Two-sided bounds for a Dirac particle in the Hulthén potential

In the continuum in three dimensions (ħ = c = 1, unit mass), the radial Dirac equations are G′ + κG/r = (1 + E − V)F and F′ − κF/r = (1 − E + V)G, with V = −0.003/(e^(0.01r) − 1). The less singular solution is taken at r = 0. Bound the lowest level above −1 for κ = −1 (1s1/2), κ = −2 (2p3/2) and κ = 1 (2p1/2). Errors are relative to the binding energy 1 − E.

Bounds are rounded outwards (lower ones down, upper ones up). Errors come from the printed numbers.

Eliminating F shows that Q = ∫[(G′ + κG/r)²/(1 + E − V) + (1 − E + V)G²] dr vanishes on an eigenfunction. Its denominator is positive for E > −1, as V ≤ 0. Completing the square with any guess y(r) for −F/G gives Q ≥ ∫(1 + y²)(L − E)G² dr, where L = V + (1 − y² + y′ − 2κy/r)/(1 + y²). So E ≥ inf L. Since Q falls as E rises, any G with Q < 0 at a trial energy under 1 puts a level below it (Talman's minimax). Averages are taken in G². From a simple start, and with coefficients from convex optimization, each step adds the term that does best and can be rounded and proved in interval arithmetic, with near ties going to the shorter formula. A few of the others, picked by rank, are compared with it, using unrounded and uncertified optima. The tables give L at a few radii, the lower bound's error, and the time to round and prove it. Errors are measured from the middle of a validated node count's interval.

Take κ = −1 (1s1/2). As V ≥ −0.3/r, E ≥ √(1 − 0.3²) ≥ 0.9539 (3.4%).
1. With y = 0.1536, L = V + (0.97640704 + 0.3072/r)/1.02359296 ≥ 0.9539, tightest at r = ∞.
2. Adding 1/(20 + r) removes 94% of the error. That gain would be 99% as large with e^(−0.05r) and 24% with r/√(0.25 + r²). With y = 0.1511 + 0.056/(20 + r), y′ + 2y/r = 0.3022/r + 0.056(40 + r)/(r(20 + r)²) and L ≥ 0.955328, tightest at r ≈ 2.9.
3. Adding r e^(−0.05r) removes 97% of the error. That gain would be 99% as large with e^(−0.1r) and 30% with r/(0.25 + r²). With y = 0.15098 + 0.05112/(20 + r) + 0.000123r e^(−0.05r), y′ + 2y/r = 0.30196/r + 0.05112(40 + r)/(r(20 + r)²) + 0.00000615(60 − r)e^(−0.05r) and L ≥ 0.9554238, tightest at r ≈ 4.7.
A node count gives 0.955427085 < E < 0.955427086.
step | L(0.7) | L(2.1) | L(4.3) | L(7.7) | L(10) | error | time
1 | 0.9556 | 0.9555 | 0.9554 | 0.9554 | 0.9554 | 3.4% | 30 ms
2 | 0.955869 | 0.955351 | 0.955356 | 0.955491 | 0.955580 | 0.22% | 0.1 s
3 | 0.9554260 | 0.9554254 | 0.9554239 | 0.9554279 | 0.9554375 | 0.0074% | 0.3 s
G = r e^(−0.31r) has ⟨V⟩ ≈ −0.09151210 and ⟨0.31²/(1.955508 − V)⟩ ≈ 0.04701918, whose sum is below −0.044492, so E ≤ 0.955508 (0.18%). G = r^0.95 e^(−0.299r) has ⟨V⟩ ≈ −0.0929331753 and ⟨(0.05/r + 0.299)²/(1.9554277 − V)⟩ ≈ 0.0483608610, whose sum is below −0.0445723, so E ≤ 0.9554277 (0.0014%). The Schrödinger equation gives about 0.95649, rest mass included, which these bounds exclude even without the node count.

Take κ = −2 (2p3/2). As V ≥ −0.3/r, E ≥ √(1 − (0.3/2)²) ≥ 0.98868 (15%).
1. With y = 0.0755, L = V + (0.99429975 + 0.302/r)/1.00570025 ≥ 0.98866, tightest at r = ∞.
2. Adding r/(50 + r) removes 95% of the error. That gain would be 99% as large with e^(−0.02r). With y = 0.0766 − 0.006r/(50 + r), y′ + 4y/r = 0.3064/r − 0.012(125 + 2r)/(50 + r)² and L ≥ 0.990077, tightest at r ≈ 13 and ∞.
3. Adding r/(2500 + r²) removes 97% of the error. That gain would be 99% as large with r e^(−0.02r). With y = 0.07556 − 0.0052r/(50 + r) + 0.1714r/(2500 + r²), y′ + 4y/r = 0.30224/r − 0.0104(125 + 2r)/(50 + r)² + 0.1714(12500 + 3r²)/(2500 + r²)² and L ≥ 0.9901424, tightest at r ≈ 9.0 and 24.
A node count gives 0.9901446930 < E < 0.9901446931.
step | L(4) | L(9.2) | L(15) | L(24) | L(40) | error | time
1 | 0.99023 | 0.99017 | 0.99015 | 0.99012 | 0.99007 | 15% | 30 ms
2 | 0.990572 | 0.990109 | 0.990085 | 0.990174 | 0.990344 | 0.69% | 0.1 s
3 | 0.9901683 | 0.9901425 | 0.9901440 | 0.9901424 | 0.9901641 | 0.023% | 0.2 s
G = r² e^(−0.15r) has ⟨V⟩ ≈ −0.021041634 and ⟨0.15²/(1.9901463 − V)⟩ ≈ 0.011187874, whose sum is below −0.0098537, so E ≤ 0.9901463 (0.016%). G = r^1.98 e^(−0.15r) has ⟨V⟩ ≈ −0.02126857437 and ⟨(0.02/r + 0.15)²/(1.99014473 − V)⟩ ≈ 0.01141329515, whose sum is below −0.00985527, so E ≤ 0.99014473 (0.00037%).

Take κ = 1 (2p1/2).
1. With y = −2.86 + 2.9337r/(0.5 + r), y′ − 2y/r = 5.72/r − 5.8674(1 + 4r)/(1 + 2r)² and L ≥ 0.98916, tightest at r ≈ 9.0 and ∞.
2. Adding r/(10 + r) removes 82% of the error. That gain would be 99% as large with 1/(20 + r). With y = −3.2 + 3.3047r/(0.5 + r) − 0.033r/(10 + r), y′ − 2y/r = 6.4/r − 6.6094(1 + 4r)/(1 + 2r)² + 0.066(5 + r)/(10 + r)² and L ≥ 0.98975, tightest at r ≈ 15 and ∞.
3. Adding r/√(25 + r²) removes 66% of the error. That gain would be 78% as large with r e^(−0.02r). With y = −3.55 + 3.7524r/(0.5 + r) − 0.0595r/(10 + r) − 0.07144r/√(25 + r²), y′ − 2y/r = 7.1/r − 7.5048(1 + 4r)/(1 + 2r)² + 0.119(5 + r)/(10 + r)² + 0.07144(25 + 2r²)/(25 + r²)^(3/2) and L ≥ 0.989834, tightest at r ≈ 7.2, 15 and ∞.
A node count gives 0.98987771 < E < 0.98987772.
step | L(4) | L(8.8) | L(15) | L(23) | L(40) | error | time
1 | 0.99352 | 0.98917 | 0.98948 | 0.98982 | 0.99012 | 7.1% | 0.2 s
2 | 0.98980 | 0.98984 | 0.98976 | 0.98984 | 0.99009 | 1.3% | 0.3 s
3 | 0.990009 | 0.989840 | 0.989835 | 0.989877 | 0.990080 | 0.43% | 0.5 s
G = r² e^(−0.16r) has ⟨V⟩ ≈ −0.02253904 and ⟨(3/r − 0.16)²/(1.989897 − V)⟩ ≈ 0.01243578, whose sum is below −0.010103, so E ≤ 0.989897 (0.19%). G = r^1.89 e^(−0.148r) has ⟨V⟩ ≈ −0.022032405 and ⟨(2.89/r − 0.148)²/(1.9898796 − V)⟩ ≈ 0.011911982, whose sum is below −0.0101204, so E ≤ 0.9898796 (0.019%).

Without the node counts, the best bounds above put E(−2) − E(−1) between 0.0347147 and 0.0347210, and E(1) − E(−2) between −0.000311 and −0.000262, which fixes the sign of this spin–orbit splitting.